Handy–Bessis bounds for a superconducting island with Josephson energy 15 cos 2φ − sin 2φ + 3 cos 3φ

A superconducting island has H = 4n² + V in units of its charging energy e²/2C, with V = 15 cos 2φ − sin 2φ + 3 cos 3φ. The phase φ has period 2π, and n = −i d/dφ counts Cooper pairs, with no cut-off. V has a local minimum of −15.9 at φ ≈ 1.40; a local minimum of −15.4 at φ ≈ −1.46; a local maximum of 12.1 at φ ≈ 3.08; a local maximum of 18.0 at φ ≈ −0.0230. Bound the lowest level, E₀.

Bounds, including derived ones, are rounded outwards (lower ones down, upper ones up). Widths come from the printed numbers.

The lowest state has no node, so cₜ = ∫ψ cos tφ dφ and sₜ = ∫ψ sin tφ dφ are the moments of a positive measure. For a test function h, (H − E)h = R with
  R = −4h″ + (15 cos 2φ − sin 2φ + 3 cos 3φ − E)h.
At E = E₀, ∫Rψ dφ = 0. Taking h = cos tφ and sin tφ gives
  1.5cₜ₊₃ + 7.5cₜ₊₂ + [4t² − E]cₜ + 7.5cₜ₋₂ + 1.5cₜ₋₃ − 0.5sₜ₊₂ + 0.5sₜ₋₂ = 0
  0.5cₜ₊₂ − 0.5cₜ₋₂ + 1.5sₜ₊₃ + 7.5sₜ₊₂ + [4t² − E]sₜ + 7.5sₜ₋₂ + 1.5sₜ₋₃ = 0
With c₀ = 1, in terms of E, c₁, s₁, c₂, s₂ and s₃,
  c₃ = (E − 15c₂ + s₂)/3
  s₄ = (−E + 3c₁ + 21s₁ + 6Es₁ + 15c₂ + 8s₂ − 45s₃)/9
  c₄ = (−5E − 23c₁ + 2Ec₁ + s₁ + 72c₂ − 5s₂ + s₃)/3
  s₅ = (3 + 10E + 8c₁ − 2Ec₁ − 97s₁ − 30Es₁ − 147c₂ − 131s₂ + 6Es₂ + 224s₃)/9
  c₅ = (−135 + 224E + 1011c₁ − 90Ec₁ − 24s₁ + 6Es₁ − 3513c₂ + 18Ec₂ + 233s₂ − 90s₃)/27

Their Toeplitz matrix must be positive. Where that fails, some h has R > 0, which the integral above forbids at E₀. At E = −10,
  h = 70 − 20 sin φ − 40 cos 2φ − cos 3φ
  h″ = 20 sin φ + 160 cos 2φ + 9 cos 3φ
  R = 398.5 − 57.5 cos φ − 130.5 sin φ + 10 cos 2φ − 40 sin 2φ + 154 cos 3φ − 150 sin 3φ − 300 cos 4φ − 10 sin 4φ − 67.5 cos 5φ + 0.5 sin 5φ − 1.5 cos 6φ
R is positive, with minimum 13 at φ ≈ 1.36. As h > 0 too, the local energy E + R/h exceeds E, and E₀ > −10 (Barta).
The table has the best bounds found as more moments are used, each with an exactly checked h. Diagonalization guides the search for E. The interval's width is relative to the first excitation energy, E₁ − E₀ ≈ 0.589.

moments up to | matrix size | E₀ | width | seconds
harmonic 4 | 5 | [−15.35, 13.48] | 49 | 0.04
harmonic 6 | 7 | [−8.97, 0.02] | 15 | 0.04
harmonic 8 | 9 | [−5.98, −5.26] | 1.2 | 0.07
harmonic 10 | 11 | [−5.661, −5.630] | 0.053 | 0.09
harmonic 12 | 13 | [−5.6469, −5.6440] | 0.0049 | 0.1
harmonic 14 | 15 | [−5.64553, −5.64539] | 2.4×10⁻⁴ | 0.2
harmonic 16 | 17 | [−5.6454641, −5.6454610] | 5.3×10⁻⁶ | 0.3
harmonic 20 | 21 | [−5.645462508, −5.645462506] | 3.4×10⁻⁹ | 0.6

E₀ is concave in the coefficient of cos 2φ in V, with slope ⟨cos 2φ⟩. The same method gives E₀ ≥ −5.40869231 at 14.6 and E₀ ≥ −5.88491168 at 15.4. The chords to E₀ ≤ −5.645462506 at 15 put ⟨cos 2φ⟩ in [−0.5987, −0.5919], and diagonalization gives −0.5953.

Let E* be the lowest level for V = 15 cos 2φ − sin 2φ + 1.5 cos 3φ. With test functions h,
  R = −4h″ + (15 cos 2φ − sin 2φ + 1.5 cos 3φ − E)h
  0.75cₜ₊₃ + 7.5cₜ₊₂ + [4t² − E]cₜ + 7.5cₜ₋₂ + 0.75cₜ₋₃ − 0.5sₜ₊₂ + 0.5sₜ₋₂ = 0
  0.5cₜ₊₂ − 0.5cₜ₋₂ + 0.75sₜ₊₃ + 7.5sₜ₊₂ + [4t² − E]sₜ + 7.5sₜ₋₂ + 0.75sₜ₋₃ = 0
  c₃ = (2E − 30c₂ + 2s₂)/3
  s₄ = (−4E + 6c₁ + 42s₁ + 12Es₁ + 60c₂ + 5s₂ − 90s₃)/9
  c₄ = (−20E − 46c₁ + 4Ec₁ + 2s₁ + 297c₂ − 20s₂ + 2s₃)/3
At E = −10,
  h = 180 − 100 cos 2φ − cos 3φ
  h″ = 400 cos 2φ + 9 cos 3φ
  R = 1049.25 − 82.5 cos φ − 0.5 sin φ + 100 cos 2φ − 180 sin 2φ + 224 cos 3φ − 750 cos 4φ + 50 sin 4φ − 82.5 cos 5φ + 0.5 sin 5φ − 0.75 cos 6φ
R is positive, with minimum 85 at φ ≈ 1.44. Also h > 0, so E* > −10.
Moments up to harmonic 20 put E* in [−5.515137519, −5.515137518], and E* − E₀ in [0.130324987, 0.130324990].